O(8) quantum rotors on the kagome lattice

Each site of the infinite kagome lattice (corner-sharing triangles) has a unit vector n with 8 components, whose squared angular momentum L² has levels l(l + 6). A site has 4 neighbours.
H = ½ Σ L_i² − 40 Σ_⟨ij⟩ n_i·n_j.
Bound the ground-state energy per site, e.

Bounds are rounded outwards (lower ones down, upper ones up). Gaps come from the printed bounds.

Write the coupling as −80n·γn, where the matrix γ has 1/4 on bonds. Then −1 ≤ γ ≤ 1, and dropping L² gives e ≥ −80. Next give each bond the share |γ_ij| of its ends' kinetic energy. Its ground state is rotation invariant, and there it is |γ_ij| times the pendulum L² − 160 cos θ, with cos θ = n_i·n_j, which is tridiagonal on the zonal harmonics C_l, since cos θ C_l = ((l + 6)C_(l+1) + l C_(l−1))/(2l + 6). Its off-diagonal entries are negative, so putting any positive numbers in place of the C_l bounds it by the least ratio of a row's value to its C_l. Successive ratios C_l/C_(l−1) = 0.657, 0.587, 0.524, 0.469, 0.421, 0.38, 0.347, 0.335, 0.427, 1, 1, … give at least −105.64. The shares add up to ½ per site, so e ≥ −52.820.

Completing a square gives L_i² ≥ div F_i − F_i² for any tangent field F_i. For a matrix B = b(γ), let F_i be the part of (Bn)_i tangent to the sphere, and s = n_i·(Bn)_i. Then L_i² ≥ 7(B_ii − s) + s² − (Bn)_i², and s² − 7s ≥ −49/4. What is left of H is a quadratic form in unit vectors, which its extreme eigenvalue bounds, so
e ≥ (7/2) tr b − 49/8 − ½ max(b² + 160γ),
with the trace taken per site and the maximum over −1 ≤ γ ≤ 1. Closed walks give tr γ² = 4/4² = 1/4, tr γ³ = 4/4³ = 1/16, tr γ⁴ = 28/4⁴, tr γ⁵ = 60/4⁵ and tr γ⁶ = 264/4⁶, while tr γ = 0.
b = 9.96 − 8.03γ has tr b = 9.96 and b² + 160γ = 99.2016 + 0.0424γ + 64.4809γ² ≤ 163.725, so e ≥ −53.128.
b = 12.51 − 7.63γ − 4γ² has tr b = 11.51 and b² + 160γ = 156.5001 − 30.9026γ − 41.8631γ² + 61.04γ³ + 16γ⁴ ≤ 160.775, so e ≥ −46.228.
b = 12.66 − 6.58γ − 3.35γ² − 2.01γ³ has tr b ≈ 11.69688 and b² + 160γ = 160.2756 − 6.6056γ − 41.5256γ² − 6.8072γ³ + 37.6741γ⁴ + 13.467γ⁵ + 4.0401γ⁶ ≤ 160.544, so e ≥ −45.458.
The spherical model's b = √(160 − 160γ) has tr b ≥ 12.0604 by Gauss quadrature, so e ≥ −43.914, which is the spin-wave energy less 49/8, but for rounding and the error of that quadrature.

From above, independent rotors with |ψ|² = exp(κ cos θ) have ⟨cos θ⟩ = m(κ) = I₄(κ)/I₃(κ) and energy (7/8)κm − 80m². At κ = 22, m = 0.85034 and e ≤ −41.477. If |ψ|² is the distribution of the directions of correlated Gaussian vectors, the bound is only −39.953.

The table collects the lower bounds, by the degree of b. Gaps to −41.477 are relative to the best trial state's zero-point energy, −41.477 + 80 = 38.523.
method | e ≥ | gap | seconds
single bonds | −52.820 | 29% | –
degree 1 | −53.128 | 30% | 0.005
degree 2 | −46.228 | 12% | 0.01
degree 3 | −45.458 | 10% | 0.01
degree 5 | −44.338 | 7.4% | 0.04
degree 8 | −44.019 | 6.6% | 0.1
square root | −43.914 | 6.3% | 0.08
So −43.914 ≤ e ≤ −41.477. Second-order perturbation theory gives −(2 × 1600)/56 ≈ −57.143, below the proved floor. Spin waves give −80 + 7/2 × 12.061 ≈ −37.79, above a trial state.

With N components, the coupling scaled as N(N − 1), and the better lower bound's gap relative to the size of the upper bound:
N | factor | e ≥ (bonds) | e ≥ (square root) | e ≤ | state | gap
2 | 1/28 | −2.048 | −1.843 | −1.722 | product | 7.0%
3 | 3/28 | −5.91 | −5.13 | −4.81 | product | 6.7%
5 | 5/14 | −19.15 | −16.16 | −15.22 | product | 6.2%
9 | 9/7 | −67.74 | −56.16 | −53.05 | product | 5.9%
16 | 30/7 | −223.80 | −183.73 | −175.51 | Gaussian | 4.7%
32 | 124/7 | −919.60 | −750.49 | −733.75 | Gaussian | 2.3%